The hyperfine ground state of a vacancy with 18 nuclei

A spin 1, S₁, has H = Σ A S₁·I (model values, MHz) with 6 × ¹⁴N (I = 1, A = 40), 6 × ¹⁴N (I = 1, A = 20) and 6 × ¹⁴N (I = 1, A = 8). Bound the lowest energy E₀.

Bounds are rounded outwards (lower ones down, upper ones up), term by term in the sums for δ. Errors come from the printed bounds.

E₀ is at least the sum of the minima of H's parts, and for spins a ≤ b a dot product lies between −a(b+1) and ab. Nucleus by nucleus, E₀ ≥ −6×40×1×(1 + 1) − 6×20×1×(1 + 1) − 6×8×1×(1 + 1) = −816.

Call the groups' total spins S₂ to S₄. A star of bonds has no sign problem, so by Perron–Frobenius the ground state has each at its largest size, K = 6×1 = 6 for S₂, 6×1 = 6 for S₃ and 6×1 = 6 for S₄. Lieb–Mattis gives its total spin, S = |6 + 6 + 6 − 1| = 17. The collinear state gives E₀ ≤ −1×(40×6 + 20×6 + 8×6) = −408, and group by group E₀ ≥ −40×1×(6 + 1) − 20×1×(6 + 1) − 8×1×(6 + 1) = −476.

Slice the couplings into nested layers, each with one coupling to a sum of spins S(…):
  20 S₁·S₂ ≥ −20×1×(6 + 1) = −140
  12 S₁·S(2,3) ≥ −12×1×(12 + 1) = −156
  8 S₁·S(2,3,4) ≥ −8×1×(18 + 1) = −152
So E₀ ≥ −448.

Split S₁ into 2 spins 1/2, and minimize each alone. For spin 1/2 and A > 0 the ground state has every group up and the central spin down, mixed with single flip-flops. Its energy is −ΣAK/2 − δ, where the secular equation reads δ = Σ A²K/(2ΣAK + 2δ − A). Here 2ΣAK = 816 and A²K = 40²×6 = 9600, 20²×6 = 2400, 8²×6 = 384. The right side falls with δ, so upper and lower bounds alternate, starting from half the largest A:
  δ ≤ 20 gives δ ≥ 9600/816 + 2400/836 + 384/848 ≥ 11.76 + 2.87 + 0.45 = 15.08
  δ ≥ 15.08 gives δ ≤ 9600/806.16 + 2400/826.16 + 384/838.16 ≤ 11.91 + 2.91 + 0.46 = 15.28
  δ ≤ 15.28 gives δ ≥ 9600/806.56 + 2400/826.56 + 384/838.56 ≥ 11.902 + 2.903 + 0.457 = 15.262
  δ ≥ 15.262 gives δ ≤ 9600/806.524 + 2400/826.524 + 384/838.524 ≤ 11.903 + 2.904 + 0.458 = 15.265
So E₀ ≥ −2×(816/4 + 15.265) = −438.53.

From above, couple spins of sizes a and b to c (a ⊗ b → c), step by step. In a coupled state Sᵢ acts as gᵢS(X) (projection theorem), with g = 1 at first. Joining X to Y adds the energy G times the product S(X)·S(Y), where G = Σ A gᵢgⱼ over the bonds between them:
  Align S(2,3) to 12: g = 1/2.
  S₁ with S(2,3), 1 ⊗ 12 → 11: product (132 − 2 − 156)/2 = −13, G = 40×(1/2) + 20×(1/2) = 30, energy −390; g scales by (2 − 13)/132 = −1/12 and 13/12.
  S(1,2,3) with S₄, 11 ⊗ 6 → 17: product (306 − 132 − 42)/2 = 66, G = 8×(−1/12) = −2/3, energy −44.
So E₀ ≤ −390 − 44 = −434, with S = 17.

Diagonalizing 10 states certifies −438.35 ≤ E₀ ≤ −438.34 MHz. Measured from the upper end, and relative to the 30.34 that it gains below the collinear state, the errors are 1245% for nuclei, 124% for groups, 32% for layers, 0.63% for δ and 14% for the coupled state. At total Sᶻ = 17, ⟨Sᶻ⟩ ≈ −0.926 for S₁, 5.942 for S₂, 5.986 for S₃ and 5.998 for S₄.